A ring of 24 squares around 1/3 of a flux quantum

· A B C D E ·
· F G ○ H I J
K L M ○ N O P
Q R S T U · ·
· V W X · · ·

A flux f = 1/3 threads the hole ○, and the lettered unit squares are field-free, with Neumann walls. Bound the lowest eigenvalue λ₁ of the continuum magnetic Laplacian.

Bounds, including those on the difference between two levels, are rounded outwards (lower ones down, upper ones up). Gaps and that difference come from the printed bounds.

For an upper bound, let ψ have constant modulus, and let its phase change only across the strips from the hole to the outside: C of length 1; FG and TX of length 2; HIJ, KLM and NOP of length 3. They add like resistors, to Σ1/length = 3, so λ₁ ≤ (2π/3)²/(24×3) ≤ 0.0610.

From below, split ψ into its means on the squares and a remainder, which costs at least π². That gives 1/λ₁ ≤ 1/a + 1/π², where a is the lowest level of the squares' graph Laplacian, with the phase 2π/3 on ST and WX. Less 0.0225, that matrix has these Gaussian pivots:

square | neighbours | diagonal | pivot
A | B F | 1.9775 | 1.978
B | A C G | 2.9775 | 2.472
C | B D | 1.9775 | 1.573
D | C E H | 2.9775 | 2.342
E | D I | 1.9775 | 1.550
F | A G L | 2.9775 | 2.333
G | B F M | 2.9775 | 1.735
H | D I N | 2.9775 | 2.412
I | E H J O | 3.9775 | 2.642
J | I P | 1.9775 | 1.599
K | L Q | 1.9775 | 1.978
L | F K M R | 3.9775 | 2.864
M | G L S | 2.9775 | 1.780
N | H O U | 2.9775 | 2.424
O | I N P | 2.9775 | 1.857
P | J O | 1.9775 | 0.427
Q | K R | 1.9775 | 1.349
R | L Q S V | 3.9775 | 2.353
S | M R T W | 3.9775 | 2.555
T | S U X | 2.9775 | 2.586
U | N T | 1.9775 | 0.631
V | R W | 1.9775 | 1.377
W | S V X | 2.9775 | 1.300
X | T W | 1.9775 | 0.0014

All 24 are positive, so a > 0.0225 and λ₁ ≥ 0.0224. On Crouzeix–Raviart triangles of diameter h:

h | edges | Liu's bound | linear Ritz | gap/Ritz | time
1 | 159 | 0.0249 | 0.0316 | 21% | 20 ms
1/2 | 606 | 0.0266 | 0.0293 | 9.2% | 40 ms
1/4 | 2364 | 0.0273 | 0.0285 | 4.2% | 60 ms
1/8 | 9336 | 0.02768 | 0.02811 | 1.5% | 0.4 s

Given Liu's bound on a higher level, Lehmann–Goerisch with quartic elements encloses two.

f | graph bound | given | λ₁ | λ₂ | strips' bound
1/10 | 0.00210 | λ₃ ≥ 0.407 | 0.002609 to 0.002610 | 0.1527 to 0.1528 | π²/1800 ≤ 0.00549
1/5 | 0.00835 | λ₃ ≥ 0.423 | 0.01033 to 0.01034 | 0.1356 to 0.1357 | π²/450 ≤ 0.0220
3/10 | 0.0183 | λ₃ ≥ 0.443 | 0.02281 to 0.02282 | 0.1128 to 0.1129 | π²/200 ≤ 0.0494
1/3 | 0.0224 | λ₃ ≥ 0.449 | 0.02789 to 0.02790 | 0.1047 to 0.1048 | π²/162 ≤ 0.0610
2/5 | 0.0313 | λ₃ ≥ 0.459 | 0.03904 to 0.03905 | 0.08907 to 0.08908 | 2π²/225 ≤ 0.0878
9/20 | 0.0381 | λ₃ ≥ 0.463 | 0.04734 to 0.04735 | 0.07874 to 0.07876 | 9π²/800 ≤ 0.112
1/2 | 0.0419 | λ₃ ≥ 0.465 | 0.05185 to 0.05186 | 0.07354 to 0.07356 | π²/72 ≤ 0.138

At f = 1/2 they avoid crossing by 0.0216 to 0.0218, and the lower quartic state has these probabilities, in percent and uncertified:

  · 4.5 3.1 0.8 0.1 0.3   ·
  · 5.6 4.8   ○ 0.5 0.7 0.9
7.8 7.0 6.3   ○ 1.7 1.3 1.1
8.1 7.7 7.0 5.5 3.5   ·   ·
  · 7.9 7.3 6.5   ·   ·   ·